Ground state of a quantum graph with four independent loops and six Dirichlet ends

The wires are AB, AE, BC, BE, CD, CE, CJ, DF, FG, FI, GH, HJ, HK, IK, AO, DO, GO, IO, JO, KO of length 1. On each, the Hamiltonian is −d²/dx². At an end marked O, ψ = 0. At the vertices A to K, ψ is continuous and its outgoing slopes add up to zero. Bound the lowest level λ₁.

Bounds are rounded outwards (lower ones down, upper ones up), and the tabulated energies are rounded up. Gaps come from the printed bounds.

The total length is 20, and every point has two routes to O that share no wire, so rearrangement onto an interval gives λ₁ ≥ π²/400 ≥ 0.0246.

The torsion function w solves −w″ = 1. Its vertex values, named after the vertices, obey Σ(own − neighbour's)/ℓ = Σℓ/2, summed over a vertex's wires, of lengths ℓ:

6A − 2B − 2E = 3
−2A + 6B − 2C − 2E = 3
−B + 4C − D − E − J = 2
−2C + 6D − 2F = 3
−2A − 2B − 2C + 6E = 3
−2D + 6F − 2G − 2I = 3
−2F + 6G − 2H = 3
−2G + 6H − 2J − 2K = 3
−2F + 6I − 2K = 3
−2C − 2H + 6J = 3
−2H − 2I + 6K = 3

So (A, B, C, D, E, F, G, H, I, J, K) = (675, 876, 804, 550, 876, 573, 473, 573, 423, 550, 423)/182.

wire | ℓ | w, with x from the first end | maximum | ∫w | ∫w²
AB | 1 | 675/182 + 146x/91 − x²/2 | 4.813 at B | 4.344 | 18.98
AE | 1 | 675/182 + 146x/91 − x²/2 | 4.813 at E | 4.344 | 18.98
BC | 1 | 438/91 + 19x/182 − x²/2 | 4.819 at x = 19/182 | 4.699 | 22.09
BE | 1 | 438/91 + x/2 − x²/2 | 4.938 at x = 1/2 | 4.897 | 23.98
CD | 1 | 402/91 − 163x/182 − x²/2 | 4.418 at C | 3.803 | 14.63
CE | 1 | 402/91 + 163x/182 − x²/2 | 4.819 at x = 163/182 | 4.699 | 22.09
CJ | 1 | 402/91 − 163x/182 − x²/2 | 4.418 at C | 3.803 | 14.63
DF | 1 | 275/91 + 57x/91 − x²/2 | 3.218 at x = 57/91 | 3.168 | 10.04
FG | 1 | 573/182 − 9x/182 − x²/2 | 3.148 at F | 2.957 | 8.77
FI | 1 | 573/182 − 59x/182 − x²/2 | 3.148 at F | 2.820 | 8.01
GH | 1 | 473/182 + 191x/182 − x²/2 | 3.148 at H | 2.957 | 8.77
HJ | 1 | 573/182 + 34x/91 − x²/2 | 3.218 at x = 34/91 | 3.168 | 10.04
HK | 1 | 573/182 − 59x/182 − x²/2 | 3.148 at H | 2.820 | 8.01
IK | 1 | 423/182 + x/2 − x²/2 | 2.449 at x = 1/2 | 2.408 | 5.80
AO | 1 | 675/182 − 292x/91 − x²/2 | 3.709 at A | 1.938 | 4.90
DO | 1 | 275/91 − 459x/182 − x²/2 | 3.022 at D | 1.594 | 3.30
GO | 1 | 473/182 − 191x/91 − x²/2 | 2.599 at G | 1.383 | 2.48
IO | 1 | 423/182 − 166x/91 − x²/2 | 2.324 at I | 1.245 | 2.00
JO | 1 | 275/91 − 459x/182 − x²/2 | 3.022 at J | 1.594 | 3.30
KO | 1 | 423/182 − 166x/91 − x²/2 | 2.324 at K | 1.245 | 2.00

For a positive function, the least value of −w″/w is a lower bound (Barta), so λ₁ ≥ 1/max w ≥ 0.2025. As a trial state, w gives λ₁ ≤ ∫w/∫w² ≈ 59.89/212.8, at most 0.2815.

Grounding one more vertex (ψ = 0 there) gives a lowest level of at most λ₂. The new torsion function peaks at 2.774 for A, 2.587 for B, 2.205 for C, 3.824 for D, 2.587 for E, 4.391 for F, 4.592 for G, 4.391 for H, 4.698 for I, 3.824 for J and 4.698 for K. With C grounded it has A = 3/2, B = 3/2, D = 11/9, E = 3/2, F = 13/6, G = 35/18, H = 13/6, I = 11/6, J = 11/9, K = 11/6 and peaks on FG and on GH, so Barta gives λ₂ ≥ 0.453.

With more digits, the energy of w is 59.886/212.80 ≈ 0.28142, and its variance is 20/212.80 − 0.28142² ≈ 0.01479. Temple's bound is 0.28142 − 0.01479/(0.453 − 0.28142), so λ₁ ≥ 0.1952, no better than Barta's 0.2025. Each further step solves −v″ = w and replaces w by v. The table gives its energy and variance, and Temple's bound both with λ₂ ≥ 0.453 and with λ₂ ≥ 0.581, which an exact count of levels proves.

step | upper | variance | lower, with 0.453 | with 0.581 | smaller gap/upper | time so far
1 | 0.2815 | 0.0148 | 0.1952 | 0.2320 | 18% | <1 ms
2 | 0.2684 | 0.00104 | 0.2627 | 0.2650 | 1.3% | 3 ms
3 | 0.26580 | 0.000216 | 0.26464 | 0.26511 | 0.26% | 5 ms
4 | 0.265259 | 4.5×10⁻⁵ | 0.26501 | 0.26511 | 0.056% | 10 ms